Stability against breakup of t μ⁺ K⁻ K⁻

Four point charges move in continuous three-dimensional space, with H = Σ pᵢ²/2mᵢ + Σᵢ<ⱼ qᵢqⱼ/rᵢⱼ and ħ = 1. Particles 1 to 4 are t, K⁻, K⁻, μ⁺, with charges +1, −1, −1, +1 and masses 26.58, 4.672, 4.672, 1 in muon masses, so that energies are in muonic hartree. Only Coulomb forces act, and nothing decays. E is the bottom of the spectrum, at zero total momentum, with identical particles symmetric in space. Labels such as 12 name groups of particles. Is there a bound state, and by how much?

All bounds are rounded outwards (lower ones down, upper ones up), with T and the required −V rounded up. Percentages come from the printed numbers and, except the first trial function's, are rounded down.

By the HVZ theorem the continuum starts at the lowest breakup into two fragments. A trial energy proves binding only against lower bounds on those. A fragment with no attraction counts as 0, and a pair with attraction −g/r and ν = 1/mᵢ + 1/mⱼ has −g²/(2ν). Triples are bounded below by a verified local energy (Barta) or by their pairs. Upper bounds come from Gaussians or from their own breakups. Rounded outwards:
12 (t K⁻), 13: g = 1, ν = 1/26.58 + 1/4.672, energy [−1.98679, −1.98678]
24 (K⁻ μ⁺), 34: g = 1, ν = 1/4.672 + 1, energy [−0.41185, −0.41184]
123 (t K⁻ K⁻): [−2.09456, −2.08242], at least 4.8% below its pair 12
124 (t K⁻ μ⁺), 134: [−1.98958, −1.98678], not shown to be below its pair 12
234 (K⁻ K⁻ μ⁺): [−0.44648, −0.44471], at least 7.9% below its pair 24

The breakups, up to symmetry, are:
fragments | their charges | energy
12 + 34 | 0, 0 | [−2.39864, −2.39862]
123 + 4 | −1, +1 | [−2.09456, −2.08242]
124 + 3 | +1, −1 | [−1.98958, −1.98678]
234 + 1 | −1, +1 | [−0.44648, −0.44471]
14 + 23 | +2, −2 | 0
The lowest is 12 + 34.

A first trial function is exp(−Σ aᵢⱼrᵢⱼ²), with a₁₂ = a₁₃ = 1.9, a₂₄ = a₃₄ = 0.092 and the rest zero. Its kinetic energy is (3/2)Σaν ≈ (3/2)(2 × 1.9 × 0.2517 + 2 × 0.092 × 1.214) ≈ 1.770. Each ⟨1/r⟩ is √(8/(πΩ)), where Ω is the pair's resistance in a network of conductances aᵢⱼ: Ω₁₂ = Ω₁₃ = 0.5142, Ω₁₄ = 5.698, Ω₂₃ = 1.004, Ω₂₄ = Ω₃₄ = 5.686. The potential energy is −2 × 2.225 + 0.6685 + 1.593 − 2 × 0.6692 ≈ −3.527. The total, about −1.757, is 27% short of −2.39864.

Sums of such Gaussians, symmetrized and with every aᵢⱼ locally optimized as a random search adds terms, under a growing cap on their widths, give in ball arithmetic the upper bounds U. Margins are relative, and rounded down.
Gaussians | U | margin below −2.39864 | seconds
1 | −2.105 | −12.3% | 0.05
3 | −2.376 | −0.944% | 0.2
8 | −2.468 | 2.89% | 0.6
20 | −2.49588 | 4.05% | 2.2
60 | −2.50229 | 4.32% | 5.1
200 | −2.50273 | 4.33% | 18

U first passes −2.39864 with eight Gaussians. The system is bound, by at least 0.104. A separate splitting of H into triples gives E ≥ −2.7906, so the binding energy is at most 0.392.

In the last trial state (⟨1/r⟩ is rounded so as to raise the energy, and ⟨r⟩ is uncertified):
pairs | qᵢqⱼ | ⟨1/r⟩ | ⟨r⟩ | ⟨r⟩ of the pair alone
12, 13 | −1 | 2.7249 | 0.679 | 0.377
14 | +1 | 0.70508 | 1.94 | –
23 | +1 | 1.2556 | 1.08 | –
24, 34 | −1 | 0.75811 | 1.90 | 1.82
Its potential energy is thus V ≤ −5.0053, and its kinetic energy is found to be T ≤ 8.5931/m₁ + 4.2850/m₂ + 4.2850/m₃ + 0.34514/m₄. For other masses the same state, best dilated, gives E ≤ −V²/(4T). That proves binding if it's below each breakup whose fragments don't have opposite charges, since a 1/r tail binds any that do. For example:
change | T | E ≤ | those breakups ≥ | verdict
m₁ × 0.8 | 2.5836 | −2.4242 | −2.3271 (12 + 34) | bound
m₁ × 1.25 | 2.4382 | −2.5688 | −2.4599 (12 + 34) | bound
m₂ × 0.8 | 2.7321 | −2.2924 | −2.3813 (13 + 24) | undecided
m₂ × 1.25 | 2.3194 | −2.7003 | −2.8059 (12 + 34) | undecided
m₄ × 0.8 | 2.5891 | −2.4190 | −2.3284 (12 + 34) | bound
m₄ × 1.25 | 2.4338 | −2.5734 | −2.4799 (12 + 34) | bound
m₂ and m₃ × 0.8 | 2.9614 | −2.1149 | −2.0329 (12 + 34) | bound
m₂ and m₃ × 1.25 | 2.1359 | −2.9323 | −2.8210 (12 + 34) | bound
At the original masses it's enough that −V ≥ 4.9004 > √(4 × 2.5028 × 2.39864). The repulsions add up to at most 1.961 and can only raise thresholds, so they could all be 5.3% stronger.

Suppose that only one level of the trial state's symmetry lay below ρ = −2.39864, which isn't proved. With the state's variance of 0.129 and ρ − U ≥ 0.104, Temple's inequality would give E ≥ −2.502739 − 0.129/0.104 ≥ −3.75, no better than −2.7906. A further calculation, which weights the residual by the inverse kinetic energy (Lehmann and Goerisch), would give −2.503486. Without the hypothesis, this shows only that some level lies between that value and ρ.